Both sides of a second-order energy for a well between two plateaus

(a) A particle on the line has H = −d²/dx² + V with V = 12 tanh²x + 6 tanh x (ħ²/2m = 1). E₀ is its lowest energy. Put t = tanh x ∈ (−1, 1), so that t′ = 1 − t² and V = 12t² + 6t, which tends to 6 on the left and 18 on the right. Adding εO to V, with O = t³ and small ε > 0, changes E₀ by ε⟨O⟩ − ε²χ to second order. Enclose χ.
(b) A particle on the line has H = −d²/dx² + V with V = 20 tanh²x + 8 tanh x (ħ²/2m = 1). Put t = tanh x ∈ (−1, 1), so that t′ = 1 − t² and V = 20t² + 8t, which tends to 12 on the left and 28 on the right. The rest is as in (a).

Bounds are rounded outwards (lower ones down, upper ones up). Percentages come from the rounded numbers as printed.

(a) This is the Rosen–Morse problem, with the state φ = e^(−x) sech³x and a gap Δ = 15/4 above it. Averaging over the normalized φ², (n + 6)⟨tⁿ⁺¹⟩ = n⟨tⁿ⁻¹⟩ − 2⟨tⁿ⟩, so ⟨t³⟩ = −1/7 and ⟨t⁶⟩ = 5/77. Then Q = O − ⟨O⟩ = t³ + 1/7 has the variance ⟨t⁶ + 2t³/7 + 1/49⟩ = 5/77 − 2/49 + 1/49 = 24/539, and χ = (Qφ, (H − E₀)⁻¹Qφ) ≤ ⟨Q²⟩/Δ = 32/2695 < 0.0119.

For any g let J = 2⟨gQ⟩ − ⟨g′²⟩, with g′ = dg/dx, and Rφ = Qφ − (H − E₀)gφ. Then ⟨R⟩ = 0 and χ − J = (Rφ, (H − E₀)⁻¹Rφ), so J ≤ χ ≤ J + ⟨R²⟩/Δ.

Take g = t/8, so that R = 2t³ + t²/4 − t − 3/28. With ⟨t⟩ = −1/3, ⟨t²⟩ = 5/21, ⟨t⁴⟩ = 1/9 and ⟨t⁵⟩ = −5/63 as well,
  ⟨gQ⟩ = ⟨t⁴/8 + t/56⟩ = 1/72 − 1/168 = 1/126
  ⟨g′²⟩ = ⟨t⁴/64 − t²/32 + 1/64⟩ = 1/576 − 5/672 + 1/64 = 5/504
  ⟨R²⟩ = ⟨4t⁶ + t⁵ − 63t⁴/16 − 13t³/14 + 53t²/56 + 3t/14 + 9/784⟩ = 20/77 − 5/63 − 7/16 + 13/98 + 265/1176 − 1/14 + 9/784 = 397/9702
so χ ≥ 1/63 − 5/504 = 1/168 > 0.0059 and χ ≤ 1/168 + 794/72765 = 9817/582120 < 0.0169.

Take g = t/12 − t²/12, so that R = −3t⁴/2 + 4t³/3 + 11t²/6 − t/3 − 4/21. With ⟨t⁷⟩ = −5/99 and ⟨t⁸⟩ = 5/117 as well,
  ⟨gQ⟩ = ⟨−t⁵/12 + t⁴/12 − t²/84 + t/84⟩ = 5/756 + 1/108 − 5/1764 − 1/252 = 4/441
  ⟨g′²⟩ = ⟨t⁶/36 − t⁵/36 − 7t⁴/144 + t³/18 + t²/72 − t/36 + 1/144⟩ = 5/2772 + 5/2268 − 7/1296 − 1/126 + 5/1512 + 1/108 + 1/144 = 127/12474
  ⟨R²⟩ = ⟨9t⁸/4 − 4t⁷ − 67t⁶/18 + 53t⁵/9 + 767t⁴/252 − 109t³/63 − 37t²/63 + 8t/63 + 16/441⟩ = 5/52 + 20/99 − 335/1386 − 265/567 + 767/2268 + 109/441 − 185/1323 − 8/189 + 16/441 = 1474/51597
so χ ≥ 8/441 − 127/12474 = 695/87318 > 0.0079 and χ ≤ 695/87318 + 5896/773955 = 5413/347490 < 0.0156.

So 0.0079 ≤ χ ≤ 0.0119, a gap of 38% of χ itself. Numerically (uncertified) χ ≈ 0.01065. On the same scale the lower bounds 0.0059 and 0.0079 miss it by 45% and 26%, and the upper bounds 0.0119, 0.0169 and 0.0156 by 12%, 59% and 46%.

(b) This is the Rosen–Morse problem, with the state φ = e^(−x) sech⁴x and a gap Δ = 56/9 above it. Averaging over the normalized φ², (n + 8)⟨tⁿ⁺¹⟩ = n⟨tⁿ⁻¹⟩ − 2⟨tⁿ⟩, so ⟨t³⟩ = −1/12 and ⟨t⁶⟩ = 25/858. Then Q = O − ⟨O⟩ = t³ + 1/12 has the variance ⟨t⁶ + t³/6 + 1/144⟩ = 25/858 − 1/72 + 1/144 = 457/20592, and χ = (Qφ, (H − E₀)⁻¹Qφ) ≤ ⟨Q²⟩/Δ = 457/128128 < 0.00357.

Take g = t/16, so that R = 13t³/8 + t²/8 − 5t/8 − 1/24. With ⟨t⟩ = −1/4, ⟨t²⟩ = 1/6, ⟨t⁴⟩ = 2/33 and ⟨t⁵⟩ = −5/132 as well,
  ⟨gQ⟩ = ⟨t⁴/16 + t/192⟩ = 1/264 − 1/768 = 7/2816
  ⟨g′²⟩ = ⟨t⁴/256 − t²/128 + 1/256⟩ = 1/4224 − 1/768 + 1/256 = 1/352
  ⟨R²⟩ = ⟨169t⁶/64 + 13t⁵/32 − 129t⁴/64 − 7t³/24 + 73t²/192 + 5t/96 + 1/576⟩ = 325/4224 − 65/4224 − 43/352 + 7/288 + 73/1152 − 5/384 + 1/576 = 25/1584
so χ ≥ 7/1408 − 1/352 = 3/1408 > 0.00213 and χ ≤ 3/1408 + 25/9856 = 23/4928 < 0.00467.

Take g = t/40 − t²/20, so that R = −11t⁴/10 + 21t³/20 + 5t²/4 − t/20 − 1/15. With ⟨t⁷⟩ = −35/1716 and ⟨t⁸⟩ = 7/429 as well,
  ⟨gQ⟩ = ⟨−t⁵/20 + t⁴/40 − t²/240 + t/480⟩ = 1/528 + 1/660 − 1/1440 − 1/1920 = 139/63360
  ⟨g′²⟩ = ⟨t⁶/100 − t⁵/200 − 31t⁴/1600 + t³/100 + 7t²/800 − t/200 + 1/1600⟩ = 1/3432 + 1/5280 − 31/26400 − 1/1200 + 7/4800 + 1/800 + 1/1600 = 31/17160
  ⟨R²⟩ = ⟨121t⁸/100 − 231t⁷/100 − 659t⁶/400 + 547t⁵/200 + 77t⁴/48 − 53t³/200 − 197t²/1200 + t/150 + 1/225⟩ = 77/3900 + 49/1040 − 659/13728 − 547/5280 + 7/72 + 53/2400 − 197/7200 − 1/600 + 1/225 = 467/46800
so χ ≥ 139/31680 − 31/17160 = 1063/411840 > 0.00258 and χ ≤ 1063/411840 + 467/291200 < 0.00419.

So 0.00258 ≤ χ ≤ 0.00357, a gap of 30% of χ itself. Numerically (uncertified) χ ≈ 0.003350. On the same scale the lower bounds 0.00213 and 0.00258 miss it by 36% and 23%, and the upper bounds 0.00357, 0.00467 and 0.00419 by 6.6%, 39% and 25%.